Ground state of 7 logarithmic charges on the real line beside 1 fixed charge

7 classical unit charges move on the real line, with the pair energy −ln|x − x′|. Each also has the energy U(x) = x²/2 − 3x − (1/2) ln|x|, from a displaced harmonic trap and a charge 1/2 fixed at 0. Find the lowest energy E₀, and how many charges lie on each side of 0.

Bounds, including the cost of any other n, are rounded outwards (lower ones down, upper ones up). Gaps come from the printed bounds.

With the order fixed, and the number n of charges left of 0, every term is convex, so the energy lies above its tangent plane and a stationary point is that sector's minimum. Following Stieltjes, let y = Π(x − x_i). The force on x_i from the other mobile charges is y″/(2y′), and must equal U′ = x − 3 − (1/2)/x. So xy″ + (−2x² + 6x + 1)y′ vanishes at all 7 zeros of y, and is a multiple of y. The leading power fixes the factor as −14x + λ, with λ still free.

Moving −14xy to the left leaves a tridiagonal eigenvalue problem for λ:
1 ↦ 14x
x ↦ 12x² + 6x + 1
x² ↦ 10x³ + 12x² + 4x
x³ ↦ 8x⁴ + 18x³ + 9x²
x⁴ ↦ 6x⁵ + 24x⁴ + 16x³
x⁵ ↦ 4x⁶ + 30x⁵ + 25x⁴
x⁶ ↦ 2x⁷ + 36x⁶ + 36x⁵
x⁷ ↦ 42x⁷ + 49x⁶
The leading minors of λ minus this matrix, by the three-term recursion, are
λ
λ² − 6λ − 14
λ³ − 18λ² + 10λ + 168
λ⁴ − 36λ³ + 244λ² + 528λ − 1764
λ⁵ − 60λ⁴ + 980λ³ − 3024λ² − 15716λ + 20832
λ⁶ − 90λ⁵ + 2630λ⁴ − 27024λ³ + 38404λ² + 413112λ − 360360
λ⁷ − 126λ⁶ + 5726λ⁵ − 113064λ⁴ + 870148λ³ − 533976λ² − 12969288λ + 9973152
λ⁸ − 168λ⁷ + 10920λ⁶ − 344736λ⁵ + 5361096λ⁴ − 34431840λ³ + 5694112λ² + 514198272λ − 383557104

The last has 8 real roots. Each gives a y with a different n, as isolating its zeros in interval arithmetic shows, so every sector is covered. Σx and E use the unrounded zeros.
λ | Σx | zeros | n | E, at least
−3.297 | 22.649 | 0.754, 1.62, 2.425, 3.209, 4.001, 4.839, 5.801 | 0 | −38.284703
0.766 | 20.617 | −0.341, 1.342, 2.232, 3.058, 3.878, 4.736, 5.713 | 1 | −37.3753
6.701 | 17.65 | −0.713, −0.146, 1.876, 2.805, 3.679, 4.572, 5.577 | 2 | −34.0426
14.058 | 13.971 | −1.036, −0.428, −0.084, 2.398, 3.388, 4.343, 5.391 | 3 | −27.8269
22.524 | 9.738 | −1.325, −0.706, −0.292, −0.056, 2.944, 4.028, 5.146 | 4 | −18.4392
31.93 | 5.035 | −1.588, −0.967, −0.523, −0.215, −0.041, 3.553, 4.816 | 5 | −5.6347
42.166 | −0.083 | −1.832, −1.211, −0.753, −0.408, −0.167, −0.032, 4.32 | 6 | 10.8435
53.152 | −5.576 | −2.06, −1.442, −0.975, −0.609, −0.33, −0.135, −0.026 | 7 | 31.3254
Each sector attains its E, so −38.284703 ≤ E₀ ≤ −38.284702, with n = 0. Any other n costs at least 0.90 more. For n = 0, y ≈ x⁷ − 22.65x⁶ + 210.3x⁵ − 1031x⁴ + 2861x³ − 4443x² + 3518x − 1067.

Cluster bounds, for comparison. Averaging over all subsets of m charges, E is 42/(m(m − 1)) times the mean energy of a subset in the weaker field tU, with t = (m − 1)/6. The same equation gives a subset's minimum. The last column is the gap per pair, relative to the unit coupling.
m | t | best positions | minimum | factor | lower bound | gap
2 | 1/6 | 1.537, 4.891 | −2.40190 | 21 | −50.440 | 58%
3 | 1/3 | 1.192, 3.202, 5.276 | −6.42015 | 7 | −44.942 | 32%
4 | 1/2 | 1.011, 2.491, 3.926, 5.487 | −12.04836 | 7/2 | −42.170 | 19%
5 | 2/3 | 0.895, 2.083, 3.207, 4.349, 5.625 | −19.24963 | 21/10 | −40.425 | 10%
6 | 5/6 | 0.814, 1.813, 2.748, 3.671, 4.633, 5.725 | −28.00041 | 7/5 | −39.201 | 4.4%